Boundary terms in a cluster bound for the t–J model on a chain with four-rings and five sites per cell at n = 4/5

Spin-½ electrons move on an infinite one-dimensional lattice with sites A, B, C, D and E in each cell, and the operators c are projected so that no site is doubly occupied. Each cell's bonds, with the far end's cell offset in brackets, are of two types:
  α: A–C, B–C, E–A(1), E–B(1)
  β: A–D, B–D, D–E, D–C(1)
Coordination numbers are 3 for A, B, C and E, and 4 for D.

  H = Σ_bonds [−t T_ij + J(S_i·S_j − (1/4) n_i n_j)],

with T_ij = Σ_σ (c†_iσ c_jσ + h.c.), n_i = n_i↑ + n_i↓ and S_i the spin at i. Here t = 1 and J = 0.4. There are n = 4/5 electrons per site, or 4 per cell, and e is the ground-state energy per site.

Take the cluster A0 D0 E0 A1 B1 C1, with sites numbered 1 to 6 in that order. Sites are named by position, so B1 is site B of cell 1. Which equalities between the means of equivalent operators raise its lower bound on e most, once the weights of H's own terms are optimized?

Bounds are rounded outwards (lower ones down, upper ones up). Gaps and percentages come from the printed numbers.

Averaging a ground state over the lattice's symmetries keeps its energy and gives equivalent terms equal means. The equivalent sites are A ~ B ~ C ~ E. So if a cluster operator h has the same total coefficient, for each type of term, as one cell of H − μ Σ n_i, then 5e − 4μ = ⟨h⟩, which is at least the lowest level λ of h over all sectors of particle number and Sᶻ. Each bound has its own best μ, and a cluster's means refer to a mixture of the lowest states of h with the right density. The cluster has the bonds α 34 35 46 56, β 12 23 26. Equal weights give
  h = −(T_34 + T_35 + T_46 + T_56) − (4/3)(T_12 + T_23 + T_26) + 0.4(S_3·S_4 + S_3·S_5 + S_4·S_6 + S_5·S_6) − 0.1(n_3 n_4 + n_3 n_5 + n_4 n_6 + n_5 n_6) + (8/15)(S_1·S_2 + S_2·S_3 + S_2·S_6) − (2/15)(n_1 n_2 + n_2 n_3 + n_2 n_6) − μ[0.8(n_1 + n_3 + n_4 + n_5 + n_6) + n_2],
and e ≥ −0.75921 at μ ≈ 1.17. The largest sector has 90 states. Some of the means that should agree are (uncertified)
  T_12 0.576, T_23 0.504;
  S_1·S_2 −0.168, S_2·S_3 −0.072;
  n_1 n_2 0.393, n_2 n_3 0.423;
  n_1 0.785, n_3 0.799, n_4 0.930, n_5 0.930.
The optimized weights, at μ = 1.08, round to
  h = −4(T_34 + T_35 + T_46 + T_56)/4 − 0.85 T_12 − 3.15(T_23 + T_26)/2 + 1.6(S_3·S_4 + S_3·S_5 + S_4·S_6 + S_5·S_6)/4 + 0.26 S_1·S_2 + 1.34(S_2·S_3 + S_2·S_6)/2 − 0.4(n_3 n_4 + n_3 n_5 + n_4 n_6 + n_5 n_6)/4 − 1.38 n_1 n_2 + 0.98(n_2 n_3 + n_2 n_6)/2 + 0.63 n_1 − 4.48(n_3 + n_6)/2 − 0.47(n_4 + n_5)/2 − 1.08 n_2.
With 0, 1, 2, … electrons the lowest levels are about 0.00, −4.61, −7.69, −7.970, −7.967, −7.967, −7.53. The proved minimum gives e ≥ [−7.97044 + 1.08 × 4]/5 ≥ −0.73009. A separate certificate, not shown, has less rounded coefficients, and its own minimum over all particle numbers gives −0.72944.

Upper bounds come from trial states. Uncorrelated sites, filled at random, have energy −0.1024. A Fermi sea with one fixed spin direction on each site in a tripled cell (a net spin of 0.33 per site, densities that differ by up to 0.25 on equivalent sites) gives e ≤ −0.55003. Matrix-product states of bond dimension 16, 40 and 100 give e ≤ −0.64894, −0.65126 and −0.65153. A gap is the distance from a lower bound to −0.65153, relative to the energy −0.1024 + 0.65153 = 0.54913 gained over the uncorrelated sites.

If operators F and G are equivalent in the lattice, a multiple of F − G may be added to h, and the best one forces ⟨F⟩ = ⟨G⟩. Below, operators are averaged over the permutations generated by (3 6). We write S_ij = ½ c†_i σ c_j + h.c. (σ being the Pauli matrices). For the five types of operator whose means disagree most, among simple ones on up to three orbitals, imposing just the most violated relation gives
  n_3 T_45 − n_5 T_36, with mean 0.065: e ≥ −0.72920;
  T_45 − T_36, with mean 0.058: e ≥ −0.72927;
  S_4·S_5 − S_3·S_6, with mean 0.037: e ≥ −0.72854;
  n_4 n_5 − n_3 n_6, with mean 0.029: e ≥ −0.72872;
  S_5·S_36 − S_3·S_45, with mean 0.028: e ≥ −0.72875.
Each step below makes such trials and keeps the best, reoptimizing all coefficients. An arrow is a translation, and ~ another symmetry.
step | F | G | their sites | ⟨F⟩, ⟨G⟩ before | both after | lower bound | its rise as a share of the starting gap
1 | S_4·S_5 | S_3·S_6 | A1 B1 ~ E0 C1 | 0.173, 0.136 | 0.143 | −0.72854 | 1.2%
2 | S_5·S_36 | S_3·S_45 | B1 E0 C1 ~ E0 A1 B1 | 0.103, 0.063 | 0.083 | −0.72661 | 2.5%
3 | n_4 S_3·S_6 | n_3 S_4·S_5 | A1 E0 C1 ~ E0 A1 B1 | 0.116, 0.103 | 0.114 | −0.72543 | 1.5%
4 | S_1·S_23 | S_3·S_12 | A0 D0 E0 ~ E0 A0 D0 | −0.110, −0.129 | −0.106 | −0.72468 | 1.0%
5 | n_5 T_24 | n_4 T_25 | B1 D0 A1 ~ A1 D0 B1 | 0.333, 0.296 | 0.319 | −0.72448 | 0.3%
6 | n_5 S_3·S_6 | n_3 S_4·S_5 | B1 E0 C1 ~ E0 A1 B1 | 0.121, 0.112 | 0.121 | −0.72402 | 0.6%
7 | n_3 S_1·S_2 | n_1 S_2·S_3 | E0 A0 D0 ~ A0 D0 E0 | −0.079, −0.084 | −0.082 | −0.72379 | 0.3%
8 | n_3 T_45 | n_4 T_36 | E0 A1 B1 ~ A1 E0 C1 | −0.205, −0.214 | −0.204 | −0.72376 | 0.04%
9 | T_36 | T_45 | E0 C1 ~ A1 B1 | −0.183, −0.188 | −0.189 | −0.72356 | 0.3%

At step 3 the largest mismatch, 0.041 between T_36 and T_45, would have gained 0.00028, against 0.00118 for the one kept.

Optimizing the weights of H's terms imposes 9 relations and gives −0.72944. Whole families add to that:
family | more relations | lower bound | share of that gap closed
+ S_k·S_ij | 10 | −0.72455 | 6.3%
+ n_k S_i·S_j | 10 | −0.72674 | 3.5%
+ S_i·S_j | 2 | −0.72854 | 1.2%
+ n_i n_j | 2 | −0.72872 | 0.9%
+ n_k n_i n_j | 3 | −0.72874 | 0.9%
+ n_k T_ij | 10 | −0.72880 | 0.8%
+ T_ij | 2 | −0.72927 | 0.2%
+ the families on up to two orbitals together | 6 | −0.72748 | 2.5%
+ the families on up to three orbitals together | 39 | −0.72317 | 8.0%
The single families' largest mismatches at the optimized weights are S_4·S_36 0.109 against S_3·S_45 0.081; n_3 S_4·S_6 −0.256 against n_4 S_3·S_5 −0.270; S_4·S_5 0.173 against S_3·S_6 0.136; n_4 n_5 0.721 against n_3 n_6 0.692; n_3 n_4 n_5 0.588 against n_3 n_4 n_6 0.561; n_3 T_45 −0.174 against n_4 T_36 −0.239; T_45 −0.155 against T_36 −0.213.
The last row took 0.5 s from a warm start, and the nine chosen relations reach 94% of its gain over their starting point.

The gap 0.07164 of the best bound splits among the terms of H by the difference of their uncertified means:
term | coefficient per site | mean in the bound | in the best trial state | part of the gap
T_ij on α bonds | −0.8 | 0.172 | 0.156 | 0.013
S_i·S_j on α bonds | 0.32 | −0.319 | −0.263 | 0.018
n_i n_j on α bonds | −0.08 | 0.688 | 0.697 | −0.001
T_ij on β bonds | −0.8 | 0.437 | 0.399 | 0.030
S_i·S_j on β bonds | 0.32 | −0.123 | −0.086 | 0.012
n_i n_j on β bonds | −0.08 | 0.499 | 0.494 | 0.0004

Result: −0.72317 ≤ e ≤ −0.65153, a gap of 13%. The lower bound comes from adding the families on up to three orbitals together, by a separate certificate that is not shown. The best mean-field energy found, −0.55003, is too high by 0.10150 to 0.17314.